Two-electron density-matrix bounds for 1H-tetrazole (CH₂N₄) with N4–H2 at 1.2 Å, (8e, 8o)

The model geometry is planar Cs, with these bond lengths in Å: C–N1 1.30; C–N4 1.35; N1–N2 1.33; N2–N3 1.26; N3–N4 1.34; C–H1 1.07; N4–H2 1.01. Angles: N1–C–N4 108°, N3–N4–C 107°, H1–C–N4 125°, H2–N4–C 131°. From there N4–H2 is set to 1.2 Å, the pieces moving rigidly. H is the Coulomb Hamiltonian of 8 electrons in the 8 natural orbitals of a ¹A′ CASSCF/6-31G solution, with 14 inner orbitals (13 a′, 1 a″) kept full. This finite model is defined by its integrals in double precision, and its lower bounds say nothing about the continuum.

Orbitals (Cs labels; main atomic weights):
1 (a′): σ(N2–N3); N3 2p 40%, N2 2p 38%
2 (a′): σ(N4–H2); N4 2p 41%, H2 1s 32%
3 (a″): π(C–N1, N1–N2); N1 2p 48%, N2 2p 32%
4 (a″): π(C–N1, N2–N3); N3 2p 44%, N2 2p 23%, C 2p 23%
5 (a″): π*(N2–N3); N2 2p 43%, N3 2p 42%
6 (a″): π*(C–N); C 2p 49%, N1 2p 35%
7 (a′): σ*(N4–H2); H2 1s 59%, N4 2p 21%
8 (a′): σ*(N2–N3); N2 2p 31%, N3 2p 31%, N3 2s 14%

The determinant Φ with occupations |22220000⟩ lies at −256.5551 hartree. E is H's lowest singlet eigenvalue, in millihartree (mEh) from there, and −E will be called the correlation energy. How closely does each positivity condition bound E, and what does it forbid?

Energy bounds are rounded outwards (lower ones down, upper ones up). The gaps and percentages that follow come from the printed numbers, and are rounded down where marked ≥.

⟨H⟩ is linear in the one- and two-electron density matrices (the moments), so its minimum under conditions that every state obeys is a lower bound, here certified in interval arithmetic. The minimizing moments are called the optimum. With annihilators a, occupations n = a†a and their total N, ⟨B†B⟩ ≥ 0 for any linear combination B of monomials aa (D), a†a† (Q) or a†a (G). For aaa (T1) or a†aa (T2), the three-electron terms cancel in ⟨B†B + BB†⟩ ≥ 0. The moments are spin-invariant, and obey the sum rules ⟨X(N − 8)⟩ = ⟨XS_z⟩ = 0 for X = 1 or a†a. So the 8 electrons form 10 singlet and 18 triplet pairs, as do the 8 holes. The 580 distinct moments fill blocks of these sizes.
operators | A′ | A″
D, Q, spin 0 | 20 | 16
D, Q, spin 1 | 12 | 16
G, spin 0 | 32 | 32
G, spin 1 | 32 | 32
T1, spin 1/2 | 84 | 84
T1, spin 3/2 | 28 | 28
T2, spin 1/2 | 256 | 256
T2, spin 3/2 | 112 | 112

H couples Φ by V = 131 mEh to a function with occupations |22202000⟩ that lies Δ = 796 above it, so those two alone reach about Δ/2 − √(V² + Δ²/4) = −21. Full CI (900 ¹A′ functions) gives a state Ψ with the leading weights |22220000⟩ 0.905, |22202000⟩ 0.016, |22110200⟩ 0.012, |20220020⟩ 0.010, |22020200⟩ 0.0099, |12211001⟩ 0.0071 and occupations 1.976, 1.969, 1.940, 1.919, 0.076, 0.066, 0.031, 0.024. Ψ proves E ≤ −127.973 and is numerically exact, so a lower bound's gap to that is its own slack. Among cheaper upper bounds, CISD (81 functions) gives −119.4, CISDT (289 functions) gives −120.0 and CISDTQ (611 functions) gives −127.74.

In the ladder, Pauli caps each spin orbital at one electron. An eigenvalue is the least value of a condition's mean square over B with coefficients of norm 1, and the last column has those below −10⁻⁵ of the next two conditions, at each optimum.
conditions | E ≥ | gap | gap over −E | seconds | eigenvalues
D | −4849 | 4721.027 | 3689% | 0.1 | Q −3.0, G −12
D+Pauli | −3010 | 2882.027 | 2252% | 0.08 | Q −1.0, G −4.9
DQ | −1058 | 930.027 | 727% | 0.1 | G −3.0, T1 −0.50
DG | −141.85 | 13.877 | 11% | 0.2 | Q −0.035, T1 −0.039
DQG | −138.48 | 10.507 | 8.2% | 0.2 | T1 −0.0097, T2 −0.020
DQG+T1 | −130.54 | 2.567 | 2.0% | 0.5 | T2 −0.0064
DQG+T2 | −128.367 | 0.394 | 0.31% | 3.4 | –
DQG+T1+T2 | −128.367 | 0.394 | 0.31% | 4.0 | –

D alone lets orbital 2 [σ(N4–H2)] hold 3.97 electrons, and Pauli closes 39% of the D gap.

The D+Pauli optimum violates Q, for example on orbital 3 [π(C–N1, N1–N2)]. For B = a†₃↑a†₃↓, B†B = (1−n₃↑)(1−n₃↓) = 1 − n₃↑ − n₃↓ + n₃↑n₃↓ has the mean 0.017 in Ψ, but −0.841 in that optimum. In all, Q closes 68% of the D+Pauli gap. Imposing this inequality alone gives E ≥ −2949, or 3.1% of the gain from Q.

The DQ optimum violates G, for example on orbitals 1 [σ(N2–N3)], 6 [π*(C–N)] and 8 [σ*(N2–N3)]. Take B₁ = a†₈↑a₆↓ and B₂ = a†₁↑a₆↓.
rounded mean of | Ψ | DQ
B₁†B₁ = n₆↓(1−n₈↑) = n₆↓ − n₆↓n₈↑ | 0.033 | −0.025
B₂†B₂ = (1−n₁↑)n₆↓ = n₆↓ − n₁↑n₆↓ | 0.000 | −0.080
B₁†B₂ = −n₆↓a†₁↑a₈↑ | 0.000 | 0.549
The last column's −0.080 for B₂ is already impossible, and the cross term makes it worse. For B = B₁ − B₂, ⟨B†B⟩ = −0.025 − 0.080 − 2×0.549 = −1.203, against 0.033 in Ψ. In all, G closes 99% of the DQ gap. Imposing this 2×2 block alone gives E ≥ −1044, or 1.5% of the gain from G. All of G on these 3 orbitals gives E ≥ −1028, or 3.3% of that gain.

The DG optimum violates Q, for example on orbitals 4 [π(C–N1, N2–N3)], 5 [π*(N2–N3)] and 6 [π*(C–N)]. Take B₁ = a†₆↑a†₆↓, B₂ = a†₅↑a†₅↓ and B₃ = a†₄↑a†₄↓.
rounded mean of | Ψ | DG
B₁†B₁ = (1−n₆↑)(1−n₆↓) = 1 − n₆↑ − n₆↓ + n₆↑n₆↓ | 0.963 | 0.959
B₂†B₂ = (1−n₅↑)(1−n₅↓) = 1 − n₅↑ − n₅↓ + n₅↑n₅↓ | 0.952 | 0.952
B₃†B₃ = (1−n₄↑)(1−n₄↓) = 1 − n₄↑ − n₄↓ + n₄↑n₄↓ | 0.024 | 0.023
B₁†B₂ = a₆↓a₆↑a†₅↑a†₅↓ = a†₅↑a†₅↓a₆↓a₆↑ | 0.006 | 0.018
B₁†B₃ = a₆↓a₆↑a†₄↑a†₄↓ = a†₄↑a†₄↓a₆↓a₆↑ | −0.073 | −0.095
B₂†B₃ = a₅↓a₅↑a†₄↑a†₄↓ = a†₄↑a†₄↓a₅↓a₅↑ | −0.125 | −0.150
For B = B₁ + B₂ + 7B₃, the last column gives ⟨B†B⟩ = 0.959 + 0.952 + 49×0.023 + 2×0.018 − 14×0.095 − 14×0.150 = −0.356, against 0.331 in Ψ. In all, Q closes 24% of the DG gap. Imposing this 3×3 block alone gives E ≥ −141.68, or 5.0% of the gain from Q. All of Q on these 3 orbitals gives E ≥ −141.64, or 6.2% of that gain.

The DQG optimum violates T1, for example on orbitals 3 [π(C–N1, N1–N2)], 4 [π(C–N1, N2–N3)], 5 [π*(N2–N3)] and 6 [π*(C–N)]. Take B₁ = a₅↑a₄↑a₃↓ and B₂ = a₆↓a₄↑a₃↑ (braces are anticommutators).
rounded mean of | Ψ | DQG
{B₁†, B₁} = n₃↓n₄↑n₅↑ + (1−n₃↓)(1−n₄↑)(1−n₅↑) = 1 − n₃↓ − n₄↑ − n₅↑ + n₃↓n₄↑ + n₃↓n₅↑ + n₄↑n₅↑ | 0.0121 | 0.0071
{B₂†, B₂} = n₃↑n₄↑n₆↓ + (1−n₃↑)(1−n₄↑)(1−n₆↓) | 0.0026 | 0.0037
{B₁†, B₂} = [n₄↑ + (1−n₄↑)]a†₃↓a†₅↑a₆↓a₃↑ = a†₃↓a†₅↑a₆↓a₃↑ | −0.0052 | −0.0081
In the last column the cross term's size exceeds the Cauchy–Schwarz limit √(0.0071×0.0037) = 0.0051. For B = B₁ + B₂, ⟨B†B + BB†⟩ = 0.0071 + 0.0037 − 2×0.0081 = −0.0054, against 0.0043 in Ψ. In all, T1 closes 76% of the DQG gap. Imposing this 2×2 block alone gives E ≥ −138.24, or 3.0% of the gain from T1. All of T1 on these 4 orbitals gives E ≥ −135.34, or 40% of that gain.

The DQG optimum violates T2, for example on orbitals 3 [π(C–N1, N1–N2)], 5 [π*(N2–N3)] and 6 [π*(C–N)]. Take B₁ = a†₅↓a₆↑a₃↑ and B₂ = a†₆↓a₆↑a₃↑.
rounded mean of | Ψ | DQG
{B₁†, B₁} = n₃↑(1−n₅↓)n₆↑ + (1−n₃↑)n₅↓(1−n₆↑) = n₅↓ − n₃↑n₅↓ + n₃↑n₆↑ − n₅↓n₆↑ | 0.018 | 0.015
{B₂†, B₂} = n₃↑n₆↑(1−n₆↓) + (1−n₃↑)(1−n₆↑)n₆↓ | 0.002 | 0.000
{B₁†, B₂} = −[n₃↑n₆↑ − (1−n₃↑)(1−n₆↑)]a†₆↓a₅↓ = (1 − n₃↑ − n₆↑)a†₆↓a₅↓ | −0.006 | −0.009
In the last column B₂ has a mean square of about zero, which by Cauchy–Schwarz leaves no room for such a cross term. For B = B₁ + 2B₂, ⟨B†B + BB†⟩ = 0.015 + 4×0.000 − 4×0.009 = −0.021, against 0.002 in Ψ. In all, T2 closes 96% of the DQG gap. Imposing this 2×2 block alone gives E ≥ −138.18, or 3.0% of the gain from T2. All of T2 on these 3 orbitals gives E ≥ −137.65, or 8.2% of that gain.

T2 closes 85% of the DQG+T1 gap. Its eigenvalue −0.0064 at that optimum belongs to B = 0.47 n₇↑a₂↑ + 0.46 n₇↓a₂↑ − 0.40 n₂↓a₂↑ − 0.19 a†₁↓a₂↓a₂↑ + 0.17 a†₇↑a₈↑a₂↑ + …

The optima's moments, here and above, are uncertified. In this selection, n with no arrow counts both spins, and S is an orbital's spin.
rounded mean of | Ψ | DQG+T1+T2 | DQG+T1 | DQG | DQ
n₁ | 1.976 | 1.976 | 1.975 | 1.973 | 1.000
n₂ | 1.969 | 1.968 | 1.966 | 1.967 | 1.000
n₃ | 1.940 | 1.939 | 1.938 | 1.929 | 1.000
n₄ | 1.919 | 1.918 | 1.917 | 1.911 | 1.000
n₅ | 0.076 | 0.076 | 0.078 | 0.084 | 1.000
n₆ | 0.066 | 0.066 | 0.067 | 0.077 | 1.000
n₇ | 0.031 | 0.031 | 0.032 | 0.033 | 1.000
n₈ | 0.024 | 0.025 | 0.026 | 0.027 | 1.000
a†₅↑a†₅↓a₄↓a₄↑ | −0.125 | −0.125 | −0.128 | −0.141 | −0.158
a†₇↑a†₇↓a₂↓a₂↑ | −0.105 | −0.105 | −0.107 | −0.109 | −0.140
a†₆↑a†₆↓a₃↓a₃↑ | −0.102 | −0.102 | −0.103 | −0.109 | −0.075
S₃·S₄ | −0.014 | −0.014 | −0.013 | −0.008 | 0.019
S₄·S₅ | −0.008 | −0.008 | −0.009 | −0.008 | 0.142

So −128.367 ≤ E ≤ −127.973. CISD provably holds at least 119.4/138.48 ≥ 86.2% of the correlation energy by DQG, and 119.4/128.367 ≥ 93.0% by DQG+T1+T2.